Frustrated array of π junctions on the triangular bilayer: moment bootstrap

On the infinite triangular bilayer (one layer directly above the other), each site has a phase θ and an integer charge n = −i∂/∂θ. A site has 6 in-plane bonds and 1 interlayer bond. With θ_ij = θ_i − θ_j,
H = ½ Σ n_i² + (1/8) Σ_in-plane cos θ_ij + (1/16) Σ_interlayer cos θ_ij.
Bound the ground-state energy per site, e.

Bounds and proved ranges are rounded outwards (lower ends down, upper ends up). Gaps come from the rounded bounds.

A first lower bound is an uncertainty relation. Let C + iS = −(1/8) Σ_in-plane exp i(θ − θ_j) − (1/16) exp i(θ − θ_interlayer) around a site, so that C² + S² ≤ 169/256. For A = n − i(0.6)S, A†A ≥ 0 reads n² ≥ 0.6C − 0.36S². A site's energy is at least ½n² − ½C ≥ 0.18C² − 0.2C − 1521/12800, so e ≥ −0.175.

Trial states give the upper bounds 0 from mean-field theory, which has n = 0; −0.00848 from a product of clusters of 4 sites.

The bootstrap works with the moments of a large periodic lattice's ground state, which stays a ground state when averaged over the space group, complex conjugation, the global phase and (θ, n) → (−θ, −n). Let 1 be a neighbour of site 0 across an in-plane bond and 2 be a neighbour across an interlayer bond, with a prime for another such neighbour, and average over the choices. Products are Weyl-ordered. Then
e = ½⟨n²⟩ + (3/8)⟨cos(θ₀ − θ₁)⟩ + (1/32)⟨cos(θ₀ − θ₂)⟩.
Minimizing this under constraints that the ground state obeys gives a lower bound. For any operators O, the matrix ⟨O†O′⟩ is positive (positivity), and ⟨[H, O]⟩ = 0 (stationarity). As no O can lower the energy, the matrix G(O, O′) = ½⟨O†[H, O′] + O′†[H, O]⟩ is positive too (stability). For example,
⟨[H, n₀ exp i(θ₀ − θ₁)]⟩ = 1/16 + (5/16)⟨cos(θ₁ − θ₁′)⟩ + (1/32)⟨cos(θ₁ − θ₂)⟩ − ⟨n₀n₁ cos(θ₀ − θ₁)⟩ + ⟨n₀² cos(θ₀ − θ₁)⟩ − (1/16)⟨cos(2θ₀ − 2θ₁)⟩ − (5/16)⟨cos(2θ₀ − θ₁ − θ₁′)⟩ − (1/32)⟨cos(2θ₀ − θ₁ − θ₂)⟩ = 0
⟨[H, n₀ exp i(θ₀ − θ₂)]⟩ = 1/32 + (3/8)⟨cos(θ₁ − θ₂)⟩ − ⟨n₀n₂ cos(θ₀ − θ₂)⟩ + ⟨n₀² cos(θ₀ − θ₂)⟩ − (1/32)⟨cos(2θ₀ − 2θ₂)⟩ − (3/8)⟨cos(2θ₀ − θ₁ − θ₂)⟩ = 0
G(n, n) = −(3/8)⟨cos(θ₀ − θ₁)⟩ − (1/32)⟨cos(θ₀ − θ₂)⟩
G(exp(iθ), exp(iθ)) = 1/2
G(n exp(iθ), n exp(iθ)) = 1/8 + (3/2)⟨n²⟩ − (3/8)⟨cos(θ₀ − θ₁)⟩ − (1/32)⟨cos(θ₀ − θ₂)⟩
G(exp(iθ), n exp(iθ)) = 1/4 + ⟨n²⟩

The first rung is positivity for the operators 1, n₀, and n_j and exp ±iθ_0j for the 7 neighbours j of site 0. Later rungs add stationarity and stability, which grow with the moments in use, and these groups of operators (not counting any that the first rung has):
phases (26 operators): exp iθ within two steps
two-step (78 operators): exp iθ_ik for two-step paths ijk that contain site 0
doubles (14 operators): exp 2iθ_ij on bonds at site 0
kicks (44 operators): exp iθ_i times 1, n_i, n_j or exp iθ_ij on the same bonds
currents (28 operators): n_i exp ±iθ_ij there
Each dual certificate is checked in interval arithmetic. Its residual is controlled by a priori bounds from ⟨n²⟩ ≤ 0.82, which holds because e is at most the energy of n = 0.

Each row keeps the earlier constraints. Where there was a choice, the first column shows the gap that each candidate would leave, and the best was taken. Gaps to −0.00848 are relative to the best trial state's gain over the state n = 0, which is 0.00848.
gap if added | added | moments | largest matrix | e ≥ | gap | seconds (other candidates excluded)
– | first rung | 17 | 23 | −0.07275 | 758% | 0.01
phases 758%, two-step 443%, doubles 728%, kicks 316%, currents 317%, stationarity 758%, stability 758% | kicks | 55 | 44 | −0.03524 | 316% | 0.04
phases 292%, two-step 312%, doubles 316%, currents 315%, stationarity 298%, stability 313% | phases | 81 | 62 | −0.03323 | 292% | 0.05
two-step 292%, doubles 292%, currents 292%, stationarity 278%, stability 283% | stationarity | 81 | 62 | −0.03205 | 278% | 0.05
two-step 278%, doubles 278%, currents 276%, stability 248% | stability | 421 | 62 | −0.02948 | 248% | 0.5
two-step 246%, doubles 247%, currents 233% | currents | 421 | 62 | −0.02823 | 233% | 0.6
two-step 200%, doubles 231% | two-step | 682 | 129 | −0.02541 | 200% | 2
– | doubles | 770 | 143 | −0.02534 | 199% | 3
The last rung has 69 stationarity equations. Its gap is 245% without currents, 231% without two-step, 219% without stability, 209% without stationarity, 200% without doubles and still 199% without phases or without kicks.

Some optimal moments of the first and last rungs follow. They are uncertified, and quantities at an optimum use their unrounded values. Extremizing a moment on the last rung, with the energy held below the best trial state's, proves a range for it. A dash marks a first-rung moment that isn't in e.
moment | first rung | last rung | proved range
⟨n²⟩ | 0.08 | 0.07 | 0.02 to 0.17
⟨cos(θ₀ − θ₁)⟩ | −0.27 | −0.14 | −0.22 to −0.06
⟨cos(θ₀ − θ₂)⟩ | −0.39 | −0.17 | −0.37 to 0.19
⟨n₀n₁⟩ | – | −0.009 | −0.040 to 0.034
⟨cos(2θ₀ − 2θ₁)⟩ | – | 0.01 | −0.06 to 0.07
At the last optimum, G(exp(iθ), n exp(iθ))² ≤ G(exp(iθ), exp(iθ)) G(n exp(iθ), n exp(iθ)) reads 0.315² ≤ 0.500 × 0.281. In all, −0.02534 ≤ e ≤ −0.00848. Fitted to the last rung's moments, the operator A ≈ n₀ + 0.13i Σ_in-plane sin θ_0j + 0.1i Σ_interlayer sin θ_0j + 0.018i Σ_in-plane sin 2θ_0j + 0.014i Σ_interlayer sin 2θ_0j has ⟨A†A⟩ = 0.00097 before rounding, against 0.065 for its first term alone, so its square is a nearly tight constraint.

With kicks, phases, stationarity, stability and currents added, at other Josephson couplings:
factor | e ≥ | trial state's e | ⟨n²⟩
1/4 | −0.00151 | −0.00058 | 0.0025 to 0.0071
1/2 | −0.0063 | −0.0022 | 0.008 to 0.041
2 | −0.117 | −0.054 | 0.05 to 0.45
4 | −0.373 | −0.288 | 0.23 to 0.66